Si–H stretches of fluoro(trifluoromethyl)silane with 3 quanta

In fluoro(trifluoromethyl)silane (SMILES F[SiH2]C(F)(F)F), take 2 Si–H bonds that share their Si atom, and no other motion. With Δrᵢ a bond's extension and Morse parameters a = 1.46 Å⁻¹, let xᵢ = aᵢΔrᵢ ∈ ℝ, pᵢ = −i∂/∂xᵢ and yᵢ = 1 − exp(−xᵢ). Masses, angles and B3LYP/def2-SVP force constants, rounded, give in cm⁻¹

H = 36.9(p₁² + p₂²) − 1.03p₁p₂ + 35600(y₁² + y₂²) + 440y₁y₂.

With eigenvalues E₀ ≤ E₁ ≤ … counted by multiplicity, enclose the cluster E₆ to E₉, in which the bonds share 3 quanta. All claims are about this model, not about experiment.

Bounds, including derived ones and the highest Ritz value, are rounded outwards (lower ones down, upper ones up), and the fraction paid for each cross term is rounded up. Percentages come from the printed numbers.

Uncoupled, the Morse levels are 2292.283(v + ½) − 36.9(v + ½)². In products of those states the cluster's diagonal energies are 8708.7 for |30⟩, |03⟩; 8857.2 for |21⟩, |12⟩. Moving one quantum gives elements such as ⟨30|H|21⟩ = −13.9 and ⟨21|H|12⟩ = −16.1; for harmonic bonds 1 and 2 with a single quantum it would be −0.515·31.06 + 220/31.06 = −8.9, where 31.06 is √(35600/36.9). The eigenvalues of this block are the usual local-mode estimate, and are not bounds.

To count levels, pay for each cross term out of its two squares (2|ab| ≤ a² + b²). That leaves 0.986 of the pᵢ² terms and 0.993 of the yᵢ² terms, so H is at least a sum of Morse oscillators with levels 2268.200(v + ½) − 36.3834(v + ½)². It gives E₆ ≥ 8618, which is 88.7 too low. But it has just 10 states with at most 3 quanta, and the lowest of the others, |04⟩, proves E₁₀ ≥ 10595.1.

That is 1720 above the highest Ritz value in those 10 products, 8874.63, so Temple's inequality, with that Ritz vector's variance, gives E₉ ≥ 8872.99. For the other levels it would divide by spacings inside the cluster. Lehmann's method needs only the outer gap: if (H − λ)(H − 10595.1) is negative on a j-dimensional space, then E_(10−j) > λ. The table gives the distance between Lehmann's and Ritz's bounds before rounding (but with their floating-point margins), for three levels and for the widest in the cluster, which is also given relative to the cluster's spread of 167.

quanta in the basis | functions | E₀ | E₆ | E₉ | widest | widest/spread | time
≤ 3 | 10 | 0.00023 | 1.0 | 1.6 | 1.7 | 1.0% | 20 ms
≤ 5 | 21 | 1.3×10⁻⁶ | 0.13 | 0.10 | 0.25 | 0.15% | 30 ms
≤ 7 | 36 | 6.8×10⁻⁸ | 0.0016 | 0.0011 | 0.0022 | 0.0013% | 30 ms
≤ 9 | 55 | 7.3×10⁻⁸ | 3.0×10⁻⁵ | 2.1×10⁻⁵ | 3.0×10⁻⁵ | 1.8×10⁻⁵% | 30 ms

The best enclosures are 2273.83231 ≤ E₀ ≤ 2273.83232 and the following. The last column is the Ritz state's weight on products with all quanta in one bond, uncertified.

level | enclosure | block's eigenvalue | which is | weight
E₆ | [8706.67367, 8706.67371] | 8707.116 | too high | 0.99
E₇ | [8707.15184, 8707.15188] | 8707.596 | too high | 0.99
E₈ | [8842.16294, 8842.16298] | 8842.622 | too high | 0.01
E₉ | [8873.97229, 8873.97232] | 8874.407 | too high | 0.01

The same calculation encloses the lower clusters. The lowest 2 levels of a cluster span [16.972, 16.973] with 1 quantum, [4.0508, 4.0509] with 2 and [0.47813, 0.47821] with 3. So for these Si–H bonds the span provably shrinks from 1 to 3 quanta.

Gaps and ratios use the printed bounds unless stated. Intermediate decimals and uncertified values are each rounded from full precision.